Effective mass along ∇x from the ground state's density, in a body-centred cubic lattice with space group I4₁32

In the infinite continuum, H = −∇² + (∇²√ρ)/√ρ has ground state √ρ, where

ρ = 1 + 0.1 C₁ − 0.15 C₂
C₁ = sin(x + y) + sin(x − y) + cyclic
C₂ = cos(2x + 2y) + cos(2x − 2y) + cyclic

For small k along ∇x the lowest band is φ|k|². Bound φ = m/m*, which is also a mean-field condensate's superfluid fraction at this density. “+ cyclic” adds the two images, under x → y → z → x, of all the terms before it in its sum.

Bounds and percentage ranges are rounded outwards (lower limits down, upper ones up). Percentages come from the printed numbers.

For periodic u, the state √ρ exp(iκ(x + u)) has energy κ²J, where J = ⟨ρ|∇(x + u)|²⟩ is a mean over the cell. The best u is exact to order κ², so φ = min J. Subdividing the cell proves 0.07 ≤ ρ ≤ 1.59, so φ ≥ 0.07. By Cauchy–Schwarz, any conserved current also gives a lower bound. A uniform one gives φ ≥ 1/⟨1/ρ⟩ ≥ 0.83, and straight streamlines (Leggett) the mean of each line's harmonic mean, φ ≥ 0.91. At fixed x, ρ averages to 1, so no u(x) improves on φ ≤ 1.

Any u has a residual r = ∇·ρ∇(x + u), and correcting it would lower J by exactly ⟨r (−∇·ρ∇)⁻¹ r⟩. Replacing ρ there by its extremes puts the minimum between J − R/0.07 and J − R/1.59, where R = ⟨r (−∇²)⁻¹ r⟩. These 15 waves are needed, with −∇²f = tf:

wave | t | mean square
f₁ = cos x cos y − sin x sin z | 2 | 1/2
f₂ = sin 2x cos 2y + sin 2x cos 2z | 8 | 1/2
f₃ = cos 2x cos y sin z | 6 | 1/8
f₄ = sin x cos 2y sin z + cos x cos y cos 2z | 6 | 1/4
f₅ = cos x sin 2y cos z − sin x sin y sin 2z | 6 | 1/4
f₆ = cos 3x cos y + sin 3x sin z | 10 | 1/2
f₇ = cos x cos 3y + sin x sin 3z | 10 | 1/2
f₈ = sin 3x cos 2y sin z − cos 3x cos y cos 2z | 14 | 1/4
f₉ = sin 2x sin 3y cos z + sin 2x sin y cos 3z | 14 | 1/4
f₁₀ = cos x cos 3y cos 2z − sin x cos 2y sin 3z | 14 | 1/4
f₁₁ = sin 4x | 16 | 1/2
f₁₂ = cos 3x cos 3y − sin 3x sin 3z | 18 | 1/2
f₁₃ = sin 4x cos 2y cos 2z | 24 | 1/8
f₁₄ = sin 2x cos 4y cos 2z + sin 2x cos 2y cos 4z | 24 | 1/4
f₁₅ = sin 4x cos 4y + sin 4x cos 4z | 32 | 1/2

∇x·∇C₁ = 2 f₁ and ∇x·∇C₂ = −4 f₂. So u = 0 has r = 0.2 f₁ + 0.6 f₂ and R = 0.2²×(1/2)/2 + 0.6²×(1/2)/8 ≈ 0.03250, giving 0.535 ≤ φ ≤ 0.980, which gains nothing from below. Next vary u in f₁ and f₂.

−∇·(C₁∇f₁) = 2 f₂ + 6 f₃ + 3 f₅
−∇·(C₂∇f₁) = −f₁ + f₆ + f₇ − 4 f₈ + 4 f₁₀ + 3 f₁₂
−∇·(C₁∇f₂) = 2 f₁ + 6 f₄ − 4 f₆ + 4 f₇ + 10 f₈ + 10 f₉ − 6 f₁₂
−∇·(C₂∇f₂) = 4 f₂ + 8 f₁₁ + 24 f₁₃ + 12 f₁₄ + 8 f₁₅

With coefficients c₁ and c₂, J = 1 − 0.2 c₁ − 0.6 c₂ + 1.075 c₁² + 0.2 c₁c₂ + 3.7 c₂². Near its minimum, u = 0.086 f₁ + 0.079 f₂ has J ≈ 0.9678 and
r = −0.0007 f₁ − 0.0018 f₂ − 0.0516 f₃ − 0.0474 f₄ − 0.0258 f₅ + 0.0445 f₆ − 0.0187 f₇ − 0.1306 f₈ − 0.079 f₉ + 0.0516 f₁₀ + 0.0948 f₁₁ + 0.0861 f₁₂ + 0.2844 f₁₃ + 0.1422 f₁₄ + 0.0948 f₁₅.
Then R ≈ 0.00202 (its largest parts being 21% from f₁₃, 15% from f₈ and 14% from f₁₁), so 0.938 ≤ φ ≤ 0.967. The best u has the symmetry of ∇x·∇ρ, and all such waves up to a cutoff give:

symmetrized waves in u | J ≤ | φ ≥ | φ ≤ | width/(1 − φ) | time
5 with t ≤ 8 | 0.968 | 0.941 | 0.967 | 74% | 1 ms
15 with t ≤ 14 | 0.968 | 0.948 | 0.967 | 54% | 0.7 ms
38 with t ≤ 26 | 0.9657 | 0.9595 | 0.9654 | 17% | 0.8 ms
92 with t ≤ 50 | 0.9651 | 0.9638 | 0.9651 | 3.7% | 1 ms
211 with t ≤ 86 | 0.96495 | 0.96473 | 0.96494 | 0.60% | 2 ms
467 with t ≤ 146 | 0.964915 | 0.964879 | 0.964914 | 0.10% | 10 ms

So 1.036361 ≤ m*/m ≤ 1.036400. Second order in ρ − 1 gives 1 − 0.03250, which is provably too high, by 7.3% to 7.5% of 1 − φ.

Changing the modulation gives:

ρ | second order | certified φ
1 + 0.05 C₁ − 0.075 C₂ | 0.9919 | [0.9917, 0.9918]
1 − 0.05 C₁ + 0.075 C₂ | 0.9919 | [0.9916, 0.9917]
1 − 0.15 C₂ | 0.9775 | [0.9738, 0.9739]
1 + 0.1 C₁ | 0.9900 | [0.9898, 0.9899]